7 repelling beads joined by 8 springs

Classical beads a to g move in a plane. Each of the springs ab, ad, bc, be, cd, de, ef, fg has the energy r²/2, and each of the 21 pairs of beads adds −ln r, r being their distance. Springs can cross. Enclose the lowest energy E₀.

Bounds are rounded outwards (lower ones down, upper ones up), the best c down, and energies in other dimensions up. Unless stated otherwise, gaps come from the printed bounds.

For any w > 0, −ln r ≥ m(w) − wr²/2 with m = (1 + ln w)/2, and equality at w = 1/r². Giving each pair a weight w leaves Σ m(w) plus a quadratic form in the positions, with the matrix Ω = L − L(w), where L is the springs' graph Laplacian and L(w) that of the weights. So Ω ⪰ 0 proves E₀ ≥ Σ m(w).

Equal weights. The degrees are 2, 3, 2, 3, 3, 2, 1, and det(λ − L) = λ(λ − 2)²(λ − 3)(λ³ − 9λ² + 21λ − 7). Its lowest nonzero root, 0.3983, must cover the eigenvalue 7w of L(w), so w = 0.0569 and E₀ ≥ −19.60.

Paths. There are 8, 7, 4, 2 pairs at graph distances D = 1, 2, 3, 4. Try w = c/D². By Cauchy–Schwarz a pair's r² is at most D times the sum of r² along a shortest path, so it loads each spring there by c/D, shared equally among such paths. The loads, divided by c, are
ef: 1 + 3/2 + 4/3 + 2/4 = 4.3333
be de: 1 + (7/3)/2 + 2/3 + 1/4 = 3.0833
fg: 1 + 1/2 + 2/3 + 2/4 = 2.6667
ab ad bc cd: 1 + (4/3)/2 + (1/2)/3 + (1/2)/4 = 1.9583
Loads up to 1 keep Ω ⪰ 0, so c ≈ 0.2308. The unrounded c gives m ≈ −0.2332, −0.9263, −1.3318, −1.6195 and E₀ ≥ −16.92. Testing Ω directly allows c = 0.3158, for −13.63.

Free weights. E is convex in the Gram matrix of the beads, so its minimum in 6 dimensions is easy to find, and its unrounded distances give the best w, here rounded down.
pairs | D | r | w | m | r in 2D
ab ad bc cd | 1 | 1.331 | 0.564 | 0.2136 | 1.04–1.61
be de | 1 | 1.774 | 0.317 | −0.0744 | 1.74
ef | 1 | 2.271 | 0.193 | −0.3225 | 2.26
fg | 1 | 1.567 | 0.407 | 0.0505 | 1.56
ac | 2 | 1.739 | 0.33 | −0.0543 | 1.55
ae ce | 2 | 2.643 | 0.143 | −0.4725 | 2.79
bd | 2 | 1.171 | 0.729 | 0.3420 | 0.97
bf df | 2 | 3.989 | 0.0628 | −0.8839 | 3.97
eg | 2 | 3.839 | 0.0678 | −0.8456 | 3.83
af cf | 3 | 4.845 | 0.0425 | −1.0791 | 5.00
bg dg | 3 | 5.544 | 0.0325 | −1.2133 | 5.52
ag cg | 4 | 6.393 | 0.0244 | −1.3566 | 6.55
Ω has the diagonal 0.332, 0.731, 0.332, 0.731, 1.819, 1.189, 0.411, and exact elimination finds only the positive pivots 0.332, 0.158, 0.004, 0.003, 0.185, 0.01. So E₀ ≥ −10.14. Weights of 14 digits (<0.01 s) give −10.13, and with the best of 150 descents in 2D,
−10.13 ≤ E₀ ≤ −9.86.

Relative to the spring energy, which the virial theorem fixes at 10.5, the gap is 93% with equal weights, 67% with paths, 36% with the best c and 2.6% with free weights. The relaxed optimum spans 3 dimensions (numerically), with Σx² = 37.2, 1.51, 0.686 along its principal axes. The trial has Σx² = 38.7, 1.67. Of the gap, from unrounded values, 8.4% is the quadratic form Ω, and the tangents lose 91.6%, led by the rows of ab (71.0%), bd (11.9%) and ac (4.9%). The best energies found in 1D (−8.47) and in 3D (−10.12) obey the same bound.